Two-electron density-matrix bounds for quintet MnB at 2.1 Å, (10e, 10o)

The bond is stretched from 1.78 to 2.1 Å. H is the Coulomb Hamiltonian of 10 electrons in the 10 natural orbitals of a ⁵B₂ CASSCF/cc-pVDZ solution, with 10 inner orbitals (6 a₁, 2 b₁, 2 b₂) kept full. This finite model is defined by its integrals in double precision, and its lower bounds say nothing about the continuum.

Orbitals (C2v labels; main atomic weights):
1 (a₁): σ on B; B 2s 80%, B 2p 8%
2 (a₁): σ; B 2p 36%, Mn 4s 35%
3 (b₂): π; Mn 3d 60%, B 2p 38%
4 (a₁): σ on Mn; Mn 3d 83%, Mn 4s 15%
5 (a₂), 6 (a₁): Mn 3dδ
7 (b₁): Mn 3dπ
8 (b₂): π*; B 2p 56%, Mn 3d 40%
9 (a₁): σ*; B 2p 52%, Mn 4s 30%, non-valence 12%
10 (b₁): B 2pπ

The determinant Φ with occupations |2221111000⟩ and unpaired spins up lies at −1174.1805 hartree. E is H's lowest quintet eigenvalue, in millihartree (mEh) from there, and −E will be called the correlation energy. How closely does each positivity condition bound E, and what does it forbid?

Energy bounds are rounded outwards (lower ones down, upper ones up). The gaps and percentages that follow come from the printed numbers, and are rounded down where marked ≥.

⟨H⟩ is linear in the one- and two-electron density matrices (the moments), so its minimum under conditions that every state obeys is a lower bound, here certified in interval arithmetic. The minimizing moments are called the optimum. With annihilators a, occupations n = a†a and their total N, ⟨B†B⟩ ≥ 0 for any linear combination B of monomials aa (D), a†a† (Q) or a†a (G). For aaa (T1) or a†aa (T2), the three-electron terms cancel in ⟨B†B + BB†⟩ ≥ 0. T2′ is ⟨B†B + CC†⟩ ≥ 0, where C is of type a†aa and B adds single annihilators to it. The moments are averaged over the quintet (Ψ's below, too), and obey the sum rules ⟨S²⟩ = 6 and ⟨X(N − 10)⟩ = 0 for X = 1 or a†a. So the 10 electrons form 12 singlet and 33 triplet pairs, as do the 10 holes. The 755 distinct moments fill blocks of these sizes.
operators | A₁ | A₂ | B₁ | B₂
D, Q, spin 0 | 22 | 9 | 12 | 12
D, Q, spin 1 | 12 | 9 | 12 | 12
G, spin 0 | 34 | 18 | 24 | 24
G, spin 1 | 34 | 18 | 24 | 24
T1, spin 1/2 | 93 | 73 | 82 | 82
T1, spin 3/2 | 24 | 32 | 32 | 32
T2, spin 1/2 | 284 | 220 | 248 | 248
T2, spin 3/2 | 117 | 105 | 114 | 114

H couples Φ by V = 60 mEh to a function with occupations |2211111100⟩ that lies Δ = 54 above it, so those two alone reach about Δ/2 − √(V² + Δ²/4) = −39. Full CI (3,080 ⁵B₂ functions) gives a state Ψ with the leading weights |2221111000⟩ 0.358, |2211111100⟩ 0.192, |2201111200⟩ 0.104, |2121111010⟩ 0.087, |2111111110⟩ 0.068, |2021111020⟩ 0.063 and occupations 1.956, 1.538, 1.361, 1.002, 1.000, 1.000, 0.997, 0.640, 0.460, 0.046. With such a weight, Φ may lie well above the Hartree–Fock determinant, which would make relative gaps look smaller. Another quintet lies only about 27 mEh higher, so an optimum may resemble a mixture of states more than Ψ. Ψ proves E ≤ −253.28 and is numerically exact, so a lower bound's gap to that is its own slack. Among cheaper upper bounds, CISD (225 functions) gives −200, CISDT (1,048 functions) gives −231 and CISDTQ (2,298 functions) gives −251.0, with excitations counted by orbital occupations.

In the ladder, Pauli caps each spin orbital at one electron. An eigenvalue is the least value of a condition's mean square over B with coefficients of norm 1, and the last column has those below −10⁻⁵ of the next two conditions, at each optimum.
conditions | E ≥ | gap | gap over −E | seconds | eigenvalues
D | −7664 | 7410.72 | 2926% | 0.2 | Q −4.0, G −20
D+Pauli | −6800 | 6546.72 | 2585% | 0.2 | Q −1.0, G −7.0
DQ | −5364 | 5110.72 | 2018% | 0.2 | G −4.0, T1 −0.50
DG | −320.4 | 67.12 | 27% | 0.4 | Q −0.14, T1 −0.16
DQG | −299.3 | 46.02 | 18% | 0.4 | T1 −0.077, T2 −0.11
DQG+T1 | −276.7 | 23.42 | 9.2% | 1 | T2 −0.041, T2′ −0.060
DQG+T2 | −266.34 | 13.06 | 5.2% | 9.1 | T1 −0.0068, T2′ −0.020
DQG+T1+T2 | −265.47 | 12.19 | 4.8% | 8.1 | T2′ −0.019
DQG+T1+T2′ | −258.79 | 5.51 | 2.2% | 11 | –

D alone lets orbital 3 [π] hold 2.83 electrons, and Pauli closes 12% of the D gap.

The D+Pauli optimum violates Q, for example on orbital 10 [B 2pπ]. For B = a†₁₀↑a†₁₀↓, B†B = (1−n₁₀↑)(1−n₁₀↓) = 1 − n₁₀↑ − n₁₀↓ + n₁₀↑n₁₀↓ has the mean 0.974 in Ψ, but −0.945 in that optimum. In all, Q closes 22% of the D+Pauli gap. Imposing this inequality alone gives E ≥ −6740, or 4.2% of the gain from Q.

The DQ optimum violates G, for example on orbitals 2 [σ] and 4 [σ on Mn]. For B = a†₄↑a₂↑, B†B = n₂↑(1−n₄↑) = n₂↑ − n₂↑n₄↑ has the mean 0.395 in Ψ, but −1.351 in that optimum. In all, G closes 99.1% of the DQ gap. Imposing this inequality alone gives E ≥ −5358, or 0.1% of the gain from G. All of G on these 2 orbitals gives E ≥ −5357, or 0.1% of that gain.

The DG optimum violates Q, for example on orbitals 1 [σ on B] and 4 [σ on Mn]. Take B₁ = a†₁↑a†₁↓ and B₂ = a†₄↑a†₄↓.
rounded mean of | Ψ | DG
B₁†B₁ = (1−n₁↑)(1−n₁↓) = 1 − n₁↑ − n₁↓ + n₁↑n₁↓ | 0.019 | 0.060
B₂†B₂ = (1−n₄↑)(1−n₄↓) = 1 − n₄↑ − n₄↓ + n₄↑n₄↓ | 0.002 | −0.008
B₁†B₂ = a₁↓a₁↑a†₄↑a†₄↓ = a†₄↑a†₄↓a₁↓a₁↑ | 0.000 | −0.062
The last column's −0.008 for B₂ is already impossible, and the cross term makes it worse. For B = B₁ + B₂, ⟨B†B⟩ = 0.060 − 0.008 − 2×0.062 = −0.072, against 0.021 in Ψ. In all, Q closes 31% of the DG gap. Imposing this 2×2 block alone gives E ≥ −320.2, or 0.9% of the gain from Q. All of Q on these 2 orbitals gives E ≥ −320.2, or 0.9% of that gain.

The DQG optimum violates T1, for example on orbitals 7 [Mn 3dπ] and 10 [B 2pπ]. For B = a₁₀↑a₇↓a₇↑ (braces are anticommutators), {B†, B} = n₇↑n₇↓n₁₀↑ + (1−n₇↑)(1−n₇↓)(1−n₁₀↑) = 1 − n₇↑ − n₇↓ − n₁₀↑ + n₇↑n₇↓ + n₇↑n₁₀↑ + n₇↓n₁₀↑ has the mean 0.003 in Ψ, but −0.036 in that optimum. In all, T1 closes 49% of the DQG gap. Imposing this inequality alone gives E ≥ −298.7, or 2.7% of the gain from T1. All of T1 on these 2 orbitals gives E ≥ −298.7, or 2.7% of that gain.

The DQG optimum violates T2, for example on orbitals 2 [σ], 6 [Mn 3dδ] and 9 [σ*]. Take B₁ = a†₆↓a₉↑a₂↓ and B₂ = a†₆↑a₉↑a₂↑.
rounded mean of | Ψ | DQG
{B₁†, B₁} = n₂↓(1−n₆↓)n₉↑ + (1−n₂↓)n₆↓(1−n₉↑) = n₆↓ − n₂↓n₆↓ + n₂↓n₉↑ − n₆↓n₉↑ | 0.036 | 0.030
{B₂†, B₂} = n₂↑(1−n₆↑)n₉↑ + (1−n₂↑)n₆↑(1−n₉↑) | 0.077 | 0.014
{B₁†, B₂} = −[n₉↑ + (1−n₉↑)]a†₂↓a†₆↑a₆↓a₂↑ = −a†₂↓a†₆↑a₆↓a₂↑ | 0.012 | −0.057
In the last column the cross term's size exceeds the Cauchy–Schwarz limit √(0.030×0.014) = 0.020. For B = B₁ + B₂, ⟨B†B + BB†⟩ = 0.030 + 0.014 − 2×0.057 = −0.070, against 0.137 in Ψ. In all, T2 closes 72% of the DQG gap. Imposing this 2×2 block alone gains next to nothing. All of T2 on these 3 orbitals gives E ≥ −298.9, or 1.2% of the gain from T2.

The DQG+T1 optimum violates T2, for example on orbitals 1 [σ on B] and 2 [σ]. For B = a†₁↓a₂↑a₁↑, {B†, B} = n₁↑(1−n₁↓)n₂↑ + (1−n₁↑)n₁↓(1−n₂↑) = n₁↓ − n₁↑n₁↓ + n₁↑n₂↑ − n₁↓n₂↑ has the mean 0.002 in Ψ, but −0.005 in that optimum. In all, T2 closes 48% of the DQG+T1 gap. Imposing this inequality alone gains next to nothing. All of T2 on these 2 orbitals gains next to nothing.

T2′ closes 55% of the DQG+T1+T2 gap. Its eigenvalue −0.019 at that optimum belongs to B = 0.70 a₈↑ − 0.27 a₃↑ + 0.16 n₁₀↑a₃↑ − 0.15 n₃↑a₈↑ + 0.14 a†₈↓a₃↓a₃↑ + …

The optima's moments, here and above, are uncertified. In this selection, n with no arrow counts both spins, and S is an orbital's spin.
rounded mean of | Ψ | DQG+T1+T2′ | DQG+T1 | DQG | DQ
n₁ | 1.956 | 1.937 | 1.898 | 1.842 | 1.000
n₂ | 1.538 | 1.528 | 1.474 | 1.491 | 1.000
n₃ | 1.361 | 1.364 | 1.331 | 1.374 | 1.000
n₄ | 1.002 | 1.010 | 1.016 | 1.004 | 1.000
n₅ | 1.000 | 1.002 | 1.008 | 1.002 | 1.000
n₆ | 1.000 | 1.001 | 1.008 | 1.002 | 1.000
n₇ | 0.997 | 1.017 | 1.082 | 1.140 | 1.000
n₈ | 0.640 | 0.604 | 0.532 | 0.464 | 1.000
n₉ | 0.460 | 0.446 | 0.379 | 0.348 | 1.000
n₁₀ | 0.046 | 0.090 | 0.273 | 0.333 | 1.000
a†₉↑a†₉↓a₂↓a₂↑ | −0.294 | −0.287 | −0.277 | −0.292 | 0.000
a†₈↑a†₈↓a₃↓a₃↑ | −0.290 | −0.274 | −0.248 | −0.267 | −0.473
a†₁₀↑a†₁₀↓a₁↓a₁↑ | −0.130 | −0.128 | −0.133 | −0.165 | −0.002
S₅·S₆ | 0.250 | 0.249 | 0.245 | 0.249 | 0.000
S₅·S₇ | 0.249 | 0.244 | 0.226 | 0.213 | 0.017

So −258.79 ≤ E ≤ −253.28. CISD provably holds at least 200/299.3 ≥ 66.8% of the correlation energy by DQG, and 200/258.79 ≥ 77.2% by DQG+T1+T2′.